Nine impenetrable particles of unequal masses

Point particles of masses 1, 2, 2, 3, 6, 1, 3, 2 and 2 keep that order in a hard box of length 1. H = −Σ(1/mᵢ)∂ᵢ², and ψ vanishes at every contact, so this is a billiard in a 9-simplex. Bound its ground energy E, in units of π².

Bounds are rounded outwards (lower ones down, upper ones up). Percentages come from the printed bounds.

Equal masses m are free fermions with E = 285/m, and adding mass lowers E, so 95/2 ≤ E ≤ 285.

Let s₀, …, s₉ be the gaps. Their product φ is positive, and its local energy Hφ/φ, whose minimum is a lower bound (Barta), is 2/(s₀s₁) + 1/(s₁s₂) + 1/(s₂s₃) + 2/(3s₃s₄) + 1/(3s₄s₅) + 2/(s₅s₆) + 2/(3s₆s₇) + 1/(s₇s₈) + 1/(s₈s₉). Apply AM–GM with the weights (8, 4, 5, 4, 2, 7, 3, 5, 6)/44. The resulting monomial is least at s = (8, 12, 9, 9, 6, 9, 10, 8, 11, 6)/88, so π²E ≥ 8×44³/(6¹²·7⁷·8²⁸·9³⁰·10²⁰·11¹¹·12²⁴)^(1/44), or E ≥ 91.96.

Dropping the kinetic energy of every (k + 1)-th particle turns it into a wall that may stand anywhere. A block between walls costs e/length², and by Hölder the blocks together cost at least (Σ∛e)³. Unequal blocks are triangles and tetrahedra, certified by finite elements. Their e and all cube roots are rounded down.

k | frozen particles | blocks' masses and e | cost
1 | 1, 3, 5, 7, 9 | (2) 1/2; (3) 1/3; (1) 1; (2) 1/2 | (0.793 + 0.693 + 1 + 0.793)³ ≥ 35.25
1 | 2, 4, 6, 8 | (1) 1; (2) 1/2; (6) 1/6; (3) 1/3; (2) 1/2 | (1 + 0.793 + 0.550 + 0.693 + 0.793)³ ≥ 56.13
2 | 1, 4, 7 | (2, 2) 5/2; (6, 1) 2.475; (2, 2) 5/2 | (1.357 + 1.352 + 1.357)³ ≥ 67.22
2 | 2, 5, 8 | (1) 1; (2, 3) 2.062; (1, 3) 3.111; (2) 1/2 | (1 + 1.272 + 1.459 + 0.793)³ ≥ 92.59
2 | 3, 6, 9 | (1, 2) 3.643; (3, 6) 1.214; (3, 2) 2.062 | (1.538 + 1.066 + 1.272)³ ≥ 58.23
3 | 1, 5, 9 | (2, 2, 3) 6.125; (1, 3, 2) 8.346 | (1.829 + 2.028)³ ≥ 57.37
3 | 2, 6 | (1) 1; (2, 3, 6) 4.415; (3, 2, 2) 6.125 | (1 + 1.640 + 1.829)³ ≥ 89.25
3 | 3, 7 | (1, 2) 3.643; (3, 6, 1) 6.416; (2, 2) 5/2 | (1.538 + 1.858 + 1.357)³ ≥ 107.3
3 | 4, 8 | (1, 2, 2) 9.163; (6, 1, 3) 5.925; (2) 1/2 | (2.092 + 1.809 + 0.793)³ ≥ 103.4

Each particle moves in k of its k + 1 rows, so E ≥ 35.25 + 56.13 ≥ 91.38, E ≥ (67.22 + 92.59 + 58.23)/2 ≥ 109.0 and E ≥ (57.37 + 89.25 + 107.3 + 103.4)/3 ≥ 119.1. From above, try Πsᵃ, with a power a for each gap.

gap | adjacent Σ1/m | a | Σ(1/m)/(2a − 1) | mean s
s₀ | 1 | 3/2 | 1/2 | 4/40 = 0.100
s₁ | 1 + 1/2 = 3/2 | 7/4 | 3/5 | 4.5/40 = 0.113
s₂ | 1/2 + 1/2 = 1 | 3/2 | 1/2 | 4/40 = 0.100
s₃ | 1/2 + 1/3 = 5/6 | 3/2 | 5/12 | 4/40 = 0.100
s₄ | 1/3 + 1/6 = 1/2 | 5/4 | 1/3 | 3.5/40 = 0.088
s₅ | 1/6 + 1 = 7/6 | 3/2 | 7/12 | 4/40 = 0.100
s₆ | 1 + 1/3 = 4/3 | 7/4 | 8/15 | 4.5/40 = 0.113
s₇ | 1/3 + 1/2 = 5/6 | 3/2 | 5/12 | 4/40 = 0.100
s₈ | 1/2 + 1/2 = 1 | 3/2 | 1/2 | 4/40 = 0.100
s₉ | 1/2 | 5/4 | 1/3 | 3.5/40 = 0.088

With Σ(2a + 1) = 40 and the fourth column's sum, Dirichlet's integral gives π²E ≤ 39×38×(283/60)/4. A polynomial factor improves on it:

degree | terms | E ≤ | excess over 119.1 | time
0 | 1 | 177.1 | 49% | 8 ms
1 | 10 | 175.7 | 48% | 9 ms
2 | 55 | 161.8 | 36% | 10 ms
3 | 220 | 158.7 | 33% | 0.1 s

So 119.1 ≤ E ≤ 158.7, where the lower bound is that of k = 3. The last trial state has the mean gaps (0.101, 0.117, 0.103, 0.097, 0.082, 0.107, 0.113, 0.097, 0.102, 0.081).